Closed-walk bounds for the Γ-matrix Kitaev model on the stacked square-hexagon-dodecagon lattice, K = (1, 1, 1, 1)

Spins 3/2, each with five anticommuting Hermitian matrices Γ that square to 1, sit on the infinite stacked square-hexagon-dodecagon lattice (identical layers directly above each other). Its 3D cell has twelve sites (A1 to A12), and A10(−1,1,0) is A10 shifted by (−1,1,0) cells. Each cell's 30 bonds form four symmetry classes:
class 1, K₁ = 1: A1–A4, A2–A3, A5–A6, A7–A9, A8–A11, A10–A12 (in a layer, making dimers)
class 2, K₂ = 1: A1–A2, A3–A4, A5–A11, A6–A8, A7–A10, A9–A12 (in a layer, making dimers)
class 3, K₃ = 1: A1–A5, A2–A10(−1,1,0), A3–A8(0,1,0), A4–A9, A6–A7, A11–A12(−1,0,0) (in a layer, making dimers)
class 4, K₄ = 1: A1–A1(0,0,1), A2–A2(0,0,1), A3–A3(0,0,1), A4–A4(0,0,1), A5–A5(0,0,1), A6–A6(0,0,1), A7–A7(0,0,1), A8–A8(0,0,1), A9–A9(0,0,1), A10–A10(0,0,1), A11–A11(0,0,1), A12–A12(0,0,1) (between layers, making chains)
A site uses a different Γ for each of its bonds in H = Σ K ΓᵢΓⱼ. Bound the ground-state energy per site, e, without assuming a flux sector.

Bounds are rounded outwards (lower ones down, upper ones up). Gaps come from the printed bounds.

Kitaev's mapping turns H into free Majorana fermions with conserved bond signs uᵢⱼ = −uⱼᵢ = ±1. For the best signs, e = −⟨|ε|⟩/2, averaged over the eigenvalues ε of Mᵢⱼ = iKuᵢⱼ. Row sums show |ε| ≤ 5. The moments μₙ = ⟨εⁿ⟩ count closed walks, and odd loops cancel against their reverses. Let w₁, w₂, w₃, w₄ be the mean product of iu around these loops, from −1 (π flux) to 1:
w₁: A1–A2–A2(0,0,1)–A1(0,0,1), six squares a cell
w₂: A1–A4–A4(0,0,1)–A1(0,0,1), six squares a cell
w₃: A1–A5–A5(0,0,1)–A1(0,0,1), six squares a cell
w₄: A1–A2–A3–A4, three squares a cell
With ΣK² = 5 at A1,
  μ₂ = 5
  μ₄ = 45 + 4w₁ + 4w₂ + 4w₃ + 2w₄
  μ₆ = 485 + 96w₁ + 96w₂ + 96w₃ + 48w₄ + 92v
where −1 ≤ v ≤ 1 averages the 92 further loops a cell that 6 steps can trace.

Cauchy–Schwarz gives e ≥ −√μ₂/2 ≥ −1.1181. An even polynomial that touches t = |ε| from above at 2 and 3 uses more:
  1116 + 583t² − 32t⁴ + t⁶ − 1500t = (t − 2)²(t − 3)²(31 + 10t + t²) ≥ 0.
Averaging gives 1500⟨|ε|⟩ ≤ 3076 − 32w₁ − 32w₂ − 32w₃ − 16w₄ + 92v, which is at most 3280, at w₁ = −1, w₂ = −1, w₃ = −1, w₄ = −1 and v = 1. So e ≥ −82/75 > −1.0934.

For a trial sector, take u = 1 along each bond as listed, but −1 on A7–A9, A11–A12(−1,0,0), A2–A2(0,0,1), A4–A4(0,0,1), A5–A5(0,0,1), A7–A7(0,0,1), A8–A8(0,0,1) and A12–A12(0,0,1), repeated in every cell. Then w₁ = −1, w₂ = −1, w₃ = −1 and w₄ = −1, and this sector has μ₄ = 31 and μ₆ = 217. Hölder's inequality gives e ≤ −√(μ₂³/μ₄)/2 ≤ −1.0040, and polynomials under |ε| of degree 8 and 32 give −1.0611 and −1.0778. An uncertified band sum is −1.0779.

Any even polynomial above |ε| on [0, 5] bounds e from below once every loop is given its worst flux. A linear program picks one of each degree, and Sturm's theorem checks it. The last two columns describe the uncertified optimum, and like the gap they use the loop relations.
degree | loop types | e ≥ | with loop relations | relative gap to −1.0778 | touches at t | w₁, w₂, w₃, w₄
2 | 0 | −1.1181 | −1.1181 | 3.7% | 2.2 | –
4 | 4 | −1.1050 | −1.1050 | 2.5% | 2.2, 5.0 | −1, −1, −1, −1
6 | 14 | −1.0930 | −1.0830 | 0.48% | 1.6, 2.8 | −1, −1, −1, −1
8 | 56 | −1.0930 | −1.0820 | 0.39% | 1.6, 2.7, 5.0 | −1, −1, −1, −1
10 | 334 | −1.0930 | −1.0796 | 0.17% | 1.4, 2.5, 3.3 | −0.99, −0.99, −0.99, −0.99
The 7572 loop relations at degree 10 are among the linear inequalities that follow when two loops' signs fix that of a third.

The best lower bound is the table's entry for degree 10 with loop relations, from a separate polynomial that isn't printed. So −1.0796 ≤ e ≤ −1.0778. At degree 10 with the loop relations, w₁ ≥ −0.9 would force e ≥ −1.0775, so over 95% of those squares have π flux; and w₂ ≥ −0.9 would force e ≥ −1.0775, so over 95% of those squares have π flux; and w₃ ≥ −0.9 would force e ≥ −1.0776, so over 95% of those squares have π flux. Only w₁, w₂ and w₃ were tested in this way.